Cutting the cation of 1,3,5-triphenylbenzene into fragments: lower bounds in the Hubbard model

The neutral parent is C₂₄H₁₈, with the SMILES c1ccc(-c2cc(-c3ccccc3)cc(-c3ccccc3)c2)cc1. Its 24 carbons, numbered in that order, have one π orbital each, and the 27 bonds are 1–2–…–13, 14–15–…–21, 23–24, 1–24, 4–23, 5–22, 7–14, 8–13, 15–22 and 16–21. The Hamiltonian is H = −t Σ hᵢⱼ + U Σ nᵢ↑nᵢ↓, where hᵢⱼ = Σσ (c†ᵢσ cⱼσ + h.c.) hops along a bond. Here t = 1 and U = 4, so energies are in units of t.

We bound E₀, the lowest energy of this finite lattice model with 23 π electrons, using interacting pieces of at most six atoms.

Bounds are rounded outwards (lower ones down, upper ones up), unless marked “about”. Gaps and percentages come from the printed numbers.

From above, the best determinant found gives −13.369 and a matrix-product state of bond dimension 300 gives E₀ ≤ −16.600, with a hopping energy of −26.5. For a lower bound, put xᵢ = nᵢ − 1 and qᵢ = xᵢ²/2. Since Σxᵢ = −1, the on-site terms equal 4Σqᵢ − 2, and any multiple μ(Σxᵢ + 1) can be subtracted. If H is cut into pieces, E₀ is at least the sum of their lowest eigenvalues, each taken over all electron numbers N and spins S (Anderson's bound).

Start with the bonds. Each term is shared equally among those of the 27 pieces that contain it. Here μ = −2.4, which leaves a constant of 0.4. Like pieces share a row.

piece | how many | N, S | energy ≥
−h₁₂ + 2(q₁ + q₂) + 1.2(x₁ + x₂) | 12 | 2, 0 | −1.237
−h₃₄ + 2q₃ + (4/3)q₄ + 1.2x₃ + 0.8x₄ | 12 | 2, 0 | −1.350
−h₄₅ + (4/3)(q₄ + q₅) + 0.8(x₄ + x₅) | 3 | 2, 0 | −1.442

So E₀ ≥ 0.4 − 12×1.237 − 12×1.350 − 3×1.442 = −34.970. The pieces' ground states disagree: ⟨q₃⟩ is 0.138 in {2, 3} but 0.158 in {3, 4} (the symmetry-averaged trial state has 0.117). Moving a little of a term to the piece where it contributes the higher energy raises the sum.

The next table tunes the shares, then adds a free-electron piece that spans the whole graph (its minimum is −Σ|one-electron levels|), and then lets overlapping pieces trade terms Sᵢ·Sⱼ, xᵢxⱼ and longer hops that cancel in the sum. Each entry has its own tuned μ. A linking piece is a bond that those rings miss, with its neighbours if that makes at most six.

pieces | how many | atoms in each | equal | tuned | free piece | trades | gap/hopping energy | seconds
bonds | 27 | 2 | −34.90 | −34.70 | −27.50 | −27.50 | 41% | 1.5
stars (an atom and its neighbours) | 24 | 3–4 | −22.28 | −20.37 | −20.37 | −20.17 | 13% | 4.2
connected triples | 36 | 3 | −23.99 | −22.57 | −22.19 | −21.85 | 20% | 4.1
hexagons with linking pieces | 7 | 6 | −18.95 | −18.08 | −18.08 | −17.84 | 4.7% | 25
connected sets of four | 54 | 4 | −23.64 | −19.67 | −19.67 | −19.19 | 9.8% | 9.9
bonds with all their neighbours | 27 | 4–6 | −21.80 | −19.26 | −19.26 | −18.74 | 8.1% | 20

For the hexagons with linking pieces, the three steps remove 37%, 0% and 10% of the equal shares' gap. Without the free piece, the tuned bonds do worse than simply dropping U, which gives about −32.49.

Here is a whole certificate on the hexagons with linking pieces, with the shares from the column “tuned” rounded. Here μ = −1.05, which leaves a constant of −0.95. Copies are images under the symmetries of H. A piece's slack is its mean in the symmetry-averaged trial state less its bound.

piece | copies | N, S | energy ≥ | slack
−(h₁₂ + h₁,₂₄ + h₂₃ + h₂₃,₂₄) − 0.65(h₃₄ + h₄,₂₃) + 4(q₁ + q₂ + q₂₄) + 3.65(q₃ + q₂₃) + 1.35q₄ + 1.05(x₁ + x₂ + x₂₄) + 0.95(x₃ + x₂₃) + 0.7x₄ | 3 | 6, 0 | −3.326 | 0.092
−0.35(h₃₄ + h₄,₂₃) − h₄₅ − 0.7(h₅₆ + h₅,₂₂) + 0.35(q₃ + q₂₃) + 2.65q₄ + 3.45q₅ + 1.15(q₆ + q₂₂) + 0.1(x₃ + x₂₃) + 0.35(x₄ + x₆ + x₂₂) + 0.75x₅ | 3 | 5, 1/2 | −2.003 | 0.360
−0.3(h₅₆ + h₅,₂₂ + h₆₇ + h₇,₁₄ + h₁₄,₁₅ + h₁₅,₂₂) + 0.55(q₅ + q₇ + q₁₅) + 1.7(q₆ + q₁₄ + q₂₂) + 0.3(x₅ + x₇ + x₁₅) + 0.35(x₆ + x₁₄ + x₂₂) | 1 | 6, 0 | −1.174 | 0.155

So E₀ ≥ −0.95 − 3×3.326 − 3×2.003 − 1.174 = −18.111. The slacks of all copies add up to 1.511, which is this certificate's gap, and 71% of that lies in the piece on {3, 4, 5, 6, 22, 23} and its images. The best entry in the table of all the cuts gives −17.84 ≤ E₀ ≤ −16.600.